Weighted clusters for the mixed-field Ising antiferromagnet on the line graph of the ruby lattice, J = (1, 1, 1, 1), g = 3, h = 1.2

Spins 1/2 with Pauli matrices X, Y, Z sit on the infinite line graph of the ruby lattice (a site on each of its bonds, with two sites joined if those bonds meet). Its 2D cell has twelve sites (A1 to A6, B1 to B6), and B5(−1,0) is B5 shifted by (−1,0) cells. Each cell's 36 bonds form four symmetry classes:
class 1, J₁ = 1: A1–B1, A1–B2, A2–B5(−1,0), A2–B6, A3–B1, A3–B2, A4–B3, A4–B4(0,1), A5–B3(0,−1), A5–B4, A6–B5, A6–B6(1,0) (making squares)
class 2, J₂ = 1: A1–B3, A1–B6, A2–B1, A2–B3(−1,0), A3–B4, A3–B5, A4–B2, A4–B6(0,1), A5–B1, A5–B5(0,−1), A6–B2, A6–B4(1,0) (making dodecagons)
class 3, J₃ = 1: A1–A2, A1–A4, A2–A5(−1,1), A3–A5, A3–A6, A4–A6(−1,1) (making hexagons)
class 4, J₄ = 1: B1–B4, B1–B6, B2–B3, B2–B5, B3–B5, B4–B6 (making triangles)
H = Σ J ZᵢZⱼ − h Σ Xᵢ − g Σ Zᵢ counts each bond once, with g = 3 and h = 1.2. Bound the ground-state energy per site, e.

Bounds are rounded outwards (lower ones down, upper ones up). Unless stated otherwise, gaps and percentages come from the printed numbers.

Let z₁, z₂, z₃, z₄ be the means of ⟨ZZ⟩ over each class, x(A), x(B) those of ⟨X⟩ over each letter's sites and m(A), m(B) those of ⟨Z⟩ over each letter's sites. Then e = z₁ + z₂ + 0.5 z₃ + 0.5 z₄ − 0.6 x(A) − 0.6 x(B) − 1.5 m(A) − 1.5 m(B). A site's X term anticommutes with its half of its bonds plus its Z term, of norm 6 at an A site and 6 at a B site. Their squares add, so e ≥ −(1/2)√(1.2² + 6²) − (1/2)√(1.2² + 6²) ≥ −6.1189.

Any state bounds e from above. These repeat a unit along the given cell vectors, perhaps with commuting or disjoint gates on top, so that interval arithmetic can evaluate them on the infinite lattice.
optimized unit | repeated by | e ≤
twelve unentangled spins | (1,0) (0,1) | −1.9217
twelve spins with 36 commuting gates exp(−iθSᶻSᶻ), one a bond, in local axes | (1,0) (0,1) | −2.0280
one 12-site cluster | (1,0) (0,1) | −2.0149
one 12-site cluster joined by two 4-site gates | (1,0) (0,1) | −2.0663

For Anderson's cluster bound, spread one cell's total couplings, 12 for z₁, 12 for z₂, 6 for z₃, 6 for z₄, −7.2 for x(A), −7.2 for x(B), −18 for m(A) and −18 for m(B), over the matching terms in a cluster, to make an operator W. Averaged over its symmetry copies, ⟨W⟩ = 12e in the ground state, so e ≥ λ/12 for its lowest eigenvalue λ. The weights can be tuned, and other terms added with weights that cancel over equivalent places, since neither changes that average. These are five of 35 clusters tried with tuned weights, each the best trade-off of bound and simplicity in its size range, except IV, picked as a weaker contrast:
I, a class-4 triangle with three of its six neighbours: B1, B4, B6, A3, A5, A6(−1,0)
II, B1 with its six neighbours and one further site: B1, A1, A3, B2, B4, B6, A2, A5
III, a class-1 bond with its eight neighbours and one further site: A1, B1, B6, A2, B4, A3, A5, B2, B3, A4, A6
IV, a class-3 bond with four of its eight neighbours and five further sites: A1, A2, B1, B6, B4, B2, B5(−1,0), A3, A6(−1,0), B5, B2(−1,0)
V, a class-1 square with its eight neighbours: A1, B1, A3, B2, B3, B4, B5, B6, A2, A4, A5, A6

The table has certified lower bounds on e, with the number of free weights in brackets. The gap is from a row's best bound to the best trial state's energy, relative to that energy's magnitude, 2.0663.
cluster | sites | bonds by class | equal weights | tuned weights | added pair terms | added three-site terms | gap | seconds
I | 6 | 3+3+1+3 | −2.3575 | −2.1675 (14) | −2.1354 (51) | −2.1330 (179) | 3.2% | 1
II | 8 | 6+4+2+3 | −2.4466 | −2.1336 (10) | −2.1128 (33) | −2.1108 (111) | 2.2% | 5
III | 11 | 7+7+4+4 | −2.4268 | −2.1089 (36) | −2.0883 (217)* | not run | 1.1% | 53
IV | 11 | 8+6+1+5 | −2.4279 | −2.1609 (15) | −2.1154 (67) | not run | 2.4% | 13
V | 12 | 8+8+4+6 | −2.4029 | −2.1013 (7) | −2.0869 (25) | not run | 1.0% | 7
A * marks a search that stopped early. On V, tuned weights close 90% of the gap from −2.4029 and added pair terms 4.3%. The 8 sites of II beat the 11 of IV by 0.0046.

Number the sites of V from 1 to 12. Each row's terms share its weight evenly.
for | terms | equal weight | mean in a ground state of that W | tuned weight
z₁ | 1–2, 1–4, 2–3, 3–4 | 6 | −0.686 | 8.8
z₁ | 5–10, 6–11, 7–12, 8–9 | 6 | 0.584 | 3.2
z₂ | 1–5, 1–8, 3–6, 3–7 | 6 | −0.692 | 5.9
z₂ | 2–9, 2–11, 4–10, 4–12 | 6 | 0.563 | 6.1
z₃ | 1–9, 1–10, 3–11, 3–12 | 6 | −0.749 | 6
z₄ | 2–6, 2–8, 4–5, 4–7 | 4 | 0.501 | 5.7
z₄ | 5–7, 6–8 | 2 | 0.504 | 0.3
x(A) | 1, 3 | −2.4 | 0.388 | −6.3
x(A) | 9, 10, 11, 12 | −4.8 | 0.541 | −0.9
x(B) | 2, 4 | −2.4 | 0.651 | −6.2
x(B) | 5, 6, 7, 8 | −4.8 | 0.649 | −1
m(A) | 1, 3 | −6 | −0.882 | −11.2
m(A) | 9, 10, 11, 12 | −12 | 0.828 | −6.8
m(B) | 2, 4 | −6 | 0.713 | −11.2
m(B) | 5, 6, 7, 8 | −12 | 0.736 | −6.8
Equal weights let m(A) be −0.882 on site 1 but 0.828 on the equivalent site 9. Tuning gives these two terms the weights −5.6 and −1.7, and both means become 0.329 in a mixture of the tuned W's lowest states. With these rounded weights, interval Cholesky factorization proves W ≥ −25.2177, so e ≥ −2.1015. The table's −2.1013 comes from a separate certificate, with the weights tuned to seven decimals.

That optimum still tells apart operators that the lattice makes equivalent. Added terms equalize the sets (a), (b) and (c) in turn, each the best of up to four tried, using four of the 18 further free weights.
set | added terms | mean just before its turn | weight
(a) | Y₂Y₆, Y₂Y₈, Y₄Y₅, Y₄Y₇ | 0.182 | 1.25
(a) | Y₅Y₇, Y₆Y₈ | 0.036 | −1.25
(b) | X₂Z₆, X₂Z₈, X₄Z₅, X₄Z₇ | 0.342 | −0.94
(b) | Z₄X₅, Z₂X₆, Z₄X₇, Z₂X₈ | 0.339 | −0.3
(b) | X₅Z₇, X₆Z₈, Z₅X₇, Z₆X₈ | 0.404 | 1.24
(c) | Y₁Y₂, Y₁Y₄, Y₂Y₃, Y₃Y₄ | 0.181 | −0.48
(c) | Y₈Y₉, Y₅Y₁₀, Y₆Y₁₁, Y₇Y₁₂ | 0.271 | 0.48
The 15 earlier weights are now 7.58, 4.42, 6.84, 5.16, 6, 5.87, 0.13, −6.36, −0.84, −4, −3.2, −11.13, −6.87, −9.25, −8.75. With this rounding, W ≥ −25.0819, so e ≥ −2.0902, a gain of 0.0113. With unrounded weights, the three steps bring 52%, 29% and 19% of the gain. The table's −2.0869 comes from a separate certificate, with all 25 free weights tuned to seven decimals.

The best lower bound is the table's entry for V with added pair terms, whose certificate isn't printed. So −2.0869 ≤ e ≤ −2.0663, which is 0.1446 to 0.1652 below the unentangled state's −1.9217. Diagonalizing 12 sites with periods (1,0) (0,1) gives an uncertified −2.0741.
uncertified mean | optimum of cluster V | best trial state | difference × coefficient in e
z₁ | −0.0211 | −0.0184 | 0.0027
z₂ | −0.0387 | −0.0140 | 0.0247
z₃ | −0.1137 | −0.0204 | 0.0467
z₄ | 0.0737 | 0.0207 | −0.0265
x(A) | 0.7892 | 0.8048 | −0.0094
x(B) | 0.7774 | 0.8030 | −0.0154
m(A) | 0.2996 | 0.3439 | −0.0665
m(B) | 0.4118 | 0.3691 | 0.0641
The last column adds up to 0.0204, which differs from cluster V's gap of 0.0206 owing to rounding.

Retuning cluster III, without added terms, at other values of g gives these bounds, beside some of its uncertified means:
g | e ≥ | m(A) | m(B)
0 | −1.5854 | −0.0004 | 0.001
1 | −1.6416 | 0.11 | 0.11
2 | −1.8140 | 0.23 | 0.24
4 | −2.5175 | 0.44 | 0.48
5 | −3.0339 | 0.56 | 0.59
7 | −4.4389 | 0.82 | 0.82
Used as a trial state at another g, the original ground state has energy e + (−0.5 m(A) − 0.5 m(B))(g − 3), which can't be below that row's bound. Since e ≤ −2.0663, g = 4 gives 0.5 m(A) + 0.5 m(B) ≤ (−2.5175 + 2.0663)/(−1) ≤ 0.452 and g = 2 gives 0.5 m(A) + 0.5 m(B) ≥ (−1.8140 + 2.0663)/1 ≥ 0.252.